Eight s and d bosons between the U(5) and O(6) limits: the lowest L = 2 level

In the interacting boson model of a nucleus, eight bosons occupy one s and five d states. With n_d the number of d bosons, d̃_m = (−1)^m d_(−m) and T_k = [d† × d̃] coupled to rank k,
H = 30 n_d − Q·Q, Q = d†s + s†d̃,
in units of the quadrupole strength. Bound E, the lowest energy with angular momentum L = 2.

After allowing for any numerical error, bounds are rounded outwards (lower ones down, upper ones up), and gaps come from the printed numbers. In the pair matrices, diagonal elements are rounded down, and the others away from zero.

Q is a generator of O(6), and Q·Q = σ(σ + 4) − τ(τ + 3) in the labels of O(6) and O(5). So at L = 2, H = f − σ(σ + 4), with f = 30 n_d + τ(τ + 3), and E is at least the sum of the parts' minima. This L allows τ = 1, 2, 4, 5, 7, … with n_d = τ, τ + 2, …, and f is least at n_d = 1, τ = 1. With σ ≤ 8, E ≥ 34 − 96 ≥ −62.00. The two parts both conserve τ, and together are tridiagonal in n_d, since σ(σ + 4) = 8·12 − P†P with P = d̃·d̃ − s². At τ = 1 the diagonal is (−20, 32, 100, 184) and the off-diagonal −(√588, √720, √396), with no eigenvalue below −30.36. Next, τ = 2 has none below −4.35, τ = 4 none below 60.06 and τ = 5 none below 97.90, nor do the remaining τ. So E ≥ −30.36, which is sharp up to rounding, as these matrices are all of H.

H is also a sum over 28 pairs, once one-body terms are shared among 7 partners. On the pair states (s², d²) of spin 0, (sd, d²) of spin 2 and d² of spin 4, the pair Hamiltonian, rounded so that its lowest eigenvalues can only fall, is [−1.4286, −4.4722; −4.4722, 8.2857], [1.4285, 0; 0, 8.2857] and 8.2857, with lowest eigenvalues ≥ −3.174, 1.4285 and 8.2857. So E ≥ 28·(−3.174) ≥ −88.88. Fixing ⟨L·L⟩ = 6 gives −59.03. That optimum is no state, since its unrounded moments give ⟨|d†s − s†d̃|²⟩ ≈ −9.3 and ⟨T₃·T₃⟩ ≈ −1.5.

Squares of one-body operators can't be negative, so they can be subtracted from H first, as can any multiple of L·L − 6, which vanishes in this sector. The best choice, rounded, is O₁†·O₁ + 0.989 (L·L − 6), with O₁ = −0.39 d†s + 1.38 s†d̃. The pair matrices become [−1.434, −2.0653; −2.0653, 18.1261], [−1.6445, 0; 0, 12.1921] and −1.6539, with lowest eigenvalues ≥ −1.6497, −1.6445 and −1.6539. So E ≥ 28·(−1.6539) ≥ −46.31. Unrounded, the bound is −46.18. Reoptimized, it falls to −53.11 without the squares of rank 2, while any other one kind can be left out to these digits.

The lowest L = 2 states of the three symmetry limits, and diagonalization (95 states), give upper bounds. The relaxations' moments are uncertified.
source | bound on E | ⟨n_d⟩ | ⟨n_d²⟩ | ⟨Q·Q⟩
U(5) vibrator | ≤ −19.99 | 1.00 | 1.00 | 50.00
O(6) γ-soft rotor | ≤ 8.01 | 3.33 | 13.25 | 92.00
SU(3) rotor | ≤ 74.68 | 5.04 | 27.40 | 76.66
diagonalization | ≤ −30.35 | 1.33 | 2.39 | 70.37
with squares (30 ms) | ≥ −46.18 | 0.63 | 2.48 | 65.21
pairs and L·L (20 ms) | ≥ −59.03 | 0.80 | 6.37 | 82.91
So −30.36 ≤ E ≤ −30.35, with the lower bound from the tridiagonal matrices. Relative to the quadrupole energy 70.37, the gaps are 45% for the separate Casimirs, 41% for pairs with ⟨L·L⟩ fixed and 22% with squares. Those last two fix only the mean of L·L, and mixing 3/136 of the true L = 16 level into the L = 0 one meets that at the energy (3/136)·232.00 + (133/136)·(−51.63) ≈ −45.37, which no positivity condition could exclude.

Two lower bounds and the upper bound, for even L up to 8:
L | tridiagonal | with squares | E ≤
0 | −51.64 | −51.78 | −51.63
2 | −30.36 | −46.18 | −30.35
4 | −4.35 | −32.34 | −4.34
6 | 25.89 | −10.59 | 25.90
8 | 60.06 | 19.08 | 60.07
E(2) − E(0) lies between 21.27 and 21.29, and the ratio [E(4) − E(0)]/[E(2) − E(0)] between 2.22 and 2.23, which excludes a harmonic vibrator's 2 and a rigid rotor's 10/3.